Onsager's bound for 180 fermions with six internal states around a charge 180

In atomic units and in the continuum, 180 fermions of unit mass, each with six internal states, around a fixed charge 180 have H = Σ (pᵢ²/2 − 180/rᵢ) + Σ 1/rᵢⱼ, with 16110 pairs. Bound the lowest energy E.

Final and intermediate bounds are rounded outwards (lower ones down, upper ones up), with their coefficients rounded in the safe direction. Gaps and percentages come from the printed numbers.

1. Bare shells. The repulsion is positive and can be dropped. The levels −16200/n², with 6n² places each, fill as 6, 24, 54, 96, so E ≥ −16200·(6 + 24/4 + 54/9 + 96/16) = −388800.

2. Screened shells. Let v = δ/(e^(δr) − 1). Lowering the centrifugal 1/r² to v² + δv makes −180v solvable (Eckart), with levels −(180/n − nδ/2)²/2 for all ℓ < n. Once n²δ ≥ 360 a level counts as 0, which is higher. Their filled sum is at least
S = −3(180 − δ/2)² − 12(90 − δ)² − 27(60 − 3δ/2)² − 48(45 − 2δ)² = −388800 + 16200δ − 531δ²/2.
A cloud with potential Q(1/r − v) turns p²/2 − 180/r into Q/180 of the screened operator plus 1 − Q/180 of the bare one, and each is filled separately.

3. One kernel for everything. The kernel w = 1/r − v has a positive Fourier transform (Mathieu's inequality), and w(0) = δ/2. So the w-energy of 180 unit charges and a central −Q, self-energies included, isn't negative: Σ 1/rᵢⱼ ≥ QΣ w(rᵢ) − (180 + Q²)δ/4. Here and below, the rows show the best Q from a scan of integers, and a few others.
Q = 90: E ≥ (1/2)S − (1/2)·388800 − (180/4 + 8100/4)δ ≥ −388800 + 6030δ − 132.8δ², at least −320400 for δ = 23.
Q = 120: E ≥ (2/3)S − (1/3)·388800 − (180/4 + 14400/4)δ ≥ −388800 + 7155δ − 177δ², at least −316500 for δ = 20.
Q = 180: E ≥ S − (180/4 + 32400/4)δ ≥ −388800 + 8055δ − 265.5δ², at least −327800 for δ = 15.

4. Onsager's inequality. The kernel (1 − e^(−μr))/r < 1/r is positive definite, and completing its square about a potential u(r)/r with u(0) = 0 gives Σ 1/rᵢⱼ ≥ Σ u(rᵢ)/rᵢ − ½∫(u′² + u″²/μ²)dr − 90μ. For u = Q(1 − rv) the integral term is Q²(δ + δ³/(5μ²))(15 − π²)/36, and (15 − π²)/36 < 1/7. The best μ/δ is near (Q²/1575)^(1/3).
Q = 90, μ = 1.7δ: E ≥ (1/2)S − (1/2)·388800 − (8100/7 + 8100/(35·1.7²) + 180·1.7/2)δ ≥ −388800 + 6709δ − 132.8δ², at least −304100 for δ = 25.
Q = 135, μ = 2.3δ: E ≥ (3/4)S − (1/4)·388800 − (18225/7 + 18225/(35·2.3²) + 180·2.3/2)δ ≥ −388800 + 9240δ − 199.2δ², at least −281700 for δ = 23.
Q = 180, μ = 2.7δ: E ≥ S − (32400/7 + 32400/(35·2.7²) + 180·2.7/2)δ ≥ −388800 + 11200δ − 265.5δ², at least −270700 for δ = 21.

5. A trial state. For this bound, take the filling 1s⁶ 2p¹⁸ 2s⁶ 3d³⁰ 3s⁶ 3p¹⁸ 4f⁴² 4s⁶ 4p¹⁸ 4d³⁰, which needn't be the atom's own. Average over determinants and drop exchange. By Newton's theorem each pair repels by at most ⟨1/r⟩ of its later member, so each subshell sees a point charge Z* and can be hydrogenic. Within a nodeless one there is a further factor 1 − C(4n, 2n)/16ⁿ, at most 5/8 for 1s, 0.73 for 2p, 0.78 for 3d and 0.81 for 4f. Some combination of hydrogenic 3d and 4d is orthogonal to the 3d already chosen, and serves as 4d with energy at most −Z*²/32; likewise for 2s, 3s, 3p, 4s and 4p.
1s⁶: Z* = 180 − 2.5·5/8 = 178.4375, energy −6·178.4375²/2 ≤ −95519
2p¹⁸: Z* = 180 − 6 − 8.5·0.73 = 167.795, energy −18·167.795²/8 ≤ −63349
2s⁶: Z* = 180 − 24 − 2.5 = 153.5, energy −6·153.5²/8 ≤ −17671
3d³⁰: Z* = 180 − 30 − 14.5·0.78 = 138.69, energy −30·138.69²/18 ≤ −32058
3s⁶: Z* = 180 − 60 − 2.5 = 117.5, energy −6·117.5²/18 ≤ −4602
3p¹⁸: Z* = 180 − 66 − 8.5 = 105.5, energy −18·105.5²/18 ≤ −11130
4f⁴²: Z* = 180 − 84 − 20.5·0.81 = 79.395, energy −42·79.395²/32 ≤ −8273
4s⁶: Z* = 180 − 126 − 2.5 = 51.5, energy −6·51.5²/32 ≤ −497
4p¹⁸: Z* = 180 − 132 − 8.5 = 39.5, energy −18·39.5²/32 ≤ −877
4d³⁰: Z* = 180 − 150 − 14.5 = 15.5, energy −30·15.5²/32 ≤ −225
The sum is −234201, and rounding up, E ≤ −234200.

Result: −270700 ≤ E ≤ −234200. Relative to the trial state's total binding, 234200, the gaps are 66.0% (no repulsion), 35.1% (Onsager, one kernel) and 15.6% (Onsager). Screening with Q = 180 closes 76.4% of the first gap.

Uncertified slack: at Q = 180 and δ = 21 the true one-particle levels are 1s⁶ −14365, 2s⁶ −2381, 2p¹⁸ −2345, 3s⁶ −406, 3p¹⁸ −374, 3d³⁰ −307, 4s⁶ −4.5, with 90 left near zero. They sum to about −161091, against S ≈ −165685, so step 2 loses 4594. A numerical mean field with exchange gives −246844, which is 12644 below the trial bound. That leaves 19262 of the gap 36500 to Onsager's step and that estimate's own error.

Second case. 180 fermions of unit mass, each with six internal states, around a fixed charge 238 have H = Σ (pᵢ²/2 − 238/rᵢ) + Σ 1/rᵢⱼ, with 16110 pairs.

1. Bare shells. The levels −28322/n², with 6n² places each, fill as 6, 24, 54, 96, so E ≥ −28322·(6 + 24/4 + 54/9 + 96/16) ≥ −679800.

2. Screened shells. Their filled sum is at least
S = −3(238 − δ/2)² − 12(119 − δ)² − 27(238/3 − 3δ/2)² − 48(119/2 − 2δ)² = −679728 + 21420δ − 531δ²/2.

3. Onsager's inequality. The kernel (1 − e^(−μr))/r < 1/r is positive definite, and completing its square about a potential u(r)/r with u(0) = 0 gives Σ 1/rᵢⱼ ≥ Σ u(rᵢ)/rᵢ − ½∫(u′² + u″²/μ²)dr − 90μ. The best μ/δ is near (Q²/1575)^(1/3).
Q = 90, μ = 1.7δ: E ≥ (45/119)S − (74/119)·679800 − (8100/7 + 8100/(35·1.7²) + 180·1.7/2)δ ≥ −679800 + 6709δ − 100.4δ², at least −567800 for δ = 33.
Q = 135, μ = 2.3δ: E ≥ (135/238)S − (103/238)·679800 − (18225/7 + 18225/(35·2.3²) + 180·2.3/2)δ ≥ −679800 + 9240δ − 150.6δ², at least −538100 for δ = 31.
Q = 180, μ = 2.7δ: E ≥ (90/119)S − (29/119)·679800 − (32400/7 + 32400/(35·2.7²) + 180·2.7/2)δ ≥ −679800 + 11200δ − 200.8δ², at least −523700 for δ = 28.
Q = 210, μ = 3δ: E ≥ (15/17)S − (2/17)·679800 − (44100/7 + 44100/(35·3²) + 180·3/2)δ ≥ −679800 + 12190δ − 234.3δ², at least −521300 for δ = 26.

4. A trial state.
1s⁶: Z* = 238 − 2.5·5/8 = 236.4375, energy −6·236.4375²/2 ≤ −167708
2p¹⁸: Z* = 238 − 6 − 8.5·0.73 = 225.795, energy −18·225.795²/8 ≤ −114712
2s⁶: Z* = 238 − 24 − 2.5 = 211.5, energy −6·211.5²/8 ≤ −33549
3d³⁰: Z* = 238 − 30 − 14.5·0.78 = 196.69, energy −30·196.69²/18 ≤ −64478
3s⁶: Z* = 238 − 60 − 2.5 = 175.5, energy −6·175.5²/18 ≤ −10266
3p¹⁸: Z* = 238 − 66 − 8.5 = 163.5, energy −18·163.5²/18 ≤ −26732
4f⁴²: Z* = 238 − 84 − 20.5·0.81 = 137.395, energy −42·137.395²/32 ≤ −24776
4s⁶: Z* = 238 − 126 − 2.5 = 109.5, energy −6·109.5²/32 ≤ −2248
4p¹⁸: Z* = 238 − 132 − 8.5 = 97.5, energy −18·97.5²/32 ≤ −5347
4d³⁰: Z* = 238 − 150 − 14.5 = 73.5, energy −30·73.5²/32 ≤ −5064
The sum is −454880, and rounding up, E ≤ −454800.

Result: −521300 ≤ E ≤ −454800. Relative to the trial state's total binding, 454800, the gaps are 49.5% (no repulsion) and 14.6% (Onsager). Screening with Q = 210 closes 70.4% of the first gap.

Uncertified slack: at Q = 210 and δ = 26 the true one-particle levels are 1s⁶ −25667, 2s⁶ −4648, 2p¹⁸ −4600, 3s⁶ −1083, 3p¹⁸ −1040, 3d³⁰ −948, 4s⁶ −201, 4p¹⁸ −173, 4d³⁰ −113, 5s⁶ −58, 5p¹⁸ −50, 5d¹⁸ −36. They sum to about −327954, against (15/17)S − (2/17)·679800 ≈ −346699, so step 2 loses 18745. A numerical mean field with exchange gives −477720, which is 22920 below the trial bound. That leaves 24835 of the gap 66500 to Onsager's step and that estimate's own error.